Delsarte–Yudin bounds for 7 pure states on ℂP² with the logarithmic repulsion −ln r

N = 7 pure states of a system with 3 levels act as classical particles. Unit vectors x and y have the distance r = √(1 − |⟨x,y⟩|²). The energy E sums −ln r over all 21 pairs, and E₀ is its minimum.

Bounds are rounded outwards (lower ones down, upper ones up). Gaps come from the printed bounds.

With t = |⟨x,y⟩|², a pair has f(t) = −½ ln(1 − t). The zonal polynomials of ℂP² are P₁ = (3t − 1)/2, P₂ = (10t² − 8t + 1)/3, P₃ = (35t³ − 45t² + 15t − 1)/4, P₄ = (126t⁴ − 224t³ + 126t² − 24t + 1)/5, … By the addition theorem, each structure factor S_k = 1 + (2/7) Σ_pairs P_k(t) is a sum of squares. For h = Σ c_k P_k,
E = 24.5 c₀ − 3.5 h(1) + Σ_pairs (f − h) + 3.5 Σ_(k≥1) c_k S_k,
so E₀ ≥ 24.5 c₀ − 3.5 h(1) if h ≤ f and c₁, c₂, … ≥ 0.

Where should h touch f? The uniform moments are ⟨t^j⟩ = 1/3, 1/6, … If S₁ to S_m vanished, a particle's 6 partners would have Σ t^j = 7⟨t^j⟩ − 1 = 4/3, 1/6, … up to j = m. Rule m, the Gauss or Radau quadrature for these sums, puts w partners at each root t of a polynomial. As f's derivatives are nonnegative, its Hermite interpolant there is an h ≤ f. Each has c_k ≥ 0, and proves E₀ ≥ 3.5 Σ w f. The last column is the rule's own 1 + Σ w P_(m+1)(t), which no real configuration can make negative. All entries are calculated from the unrounded t and w.
m | polynomial | t (w) | f(t) | lower bound | S_(m+1)
1 | 9t − 2 | 2/9 (6) | 0.1257 | 2.63880149 | 0.43
At m = 2 the rule needs w = −4.7 at t = 0. Rule 1 has S₃ = 1.7, S₄ = 0.69, S₅ = 0.86, S₆ = 1.3, S₇ = 0.81, and nothing negative up to k = 12, so by duality those degrees add nothing.

The best of 1000 numerical descents has, numerically, the same distances around every particle. Its pairs lie at t = 2/9 (×21), where f = 0.1257. Its verified energy gives 2.63880149 ≤ E₀ ≤ 2.63880150. Random positions average 5.250, so the correlation energy (the amount that the upper bound saves) is 2.611. Relative to the correlation energy, the gap is under 10⁻⁵% at degree 1.

This configuration is thus optimal to the accuracy shown. Numerically it has S₁ = 0, S₂ = 0.432, S₃ = 1.74.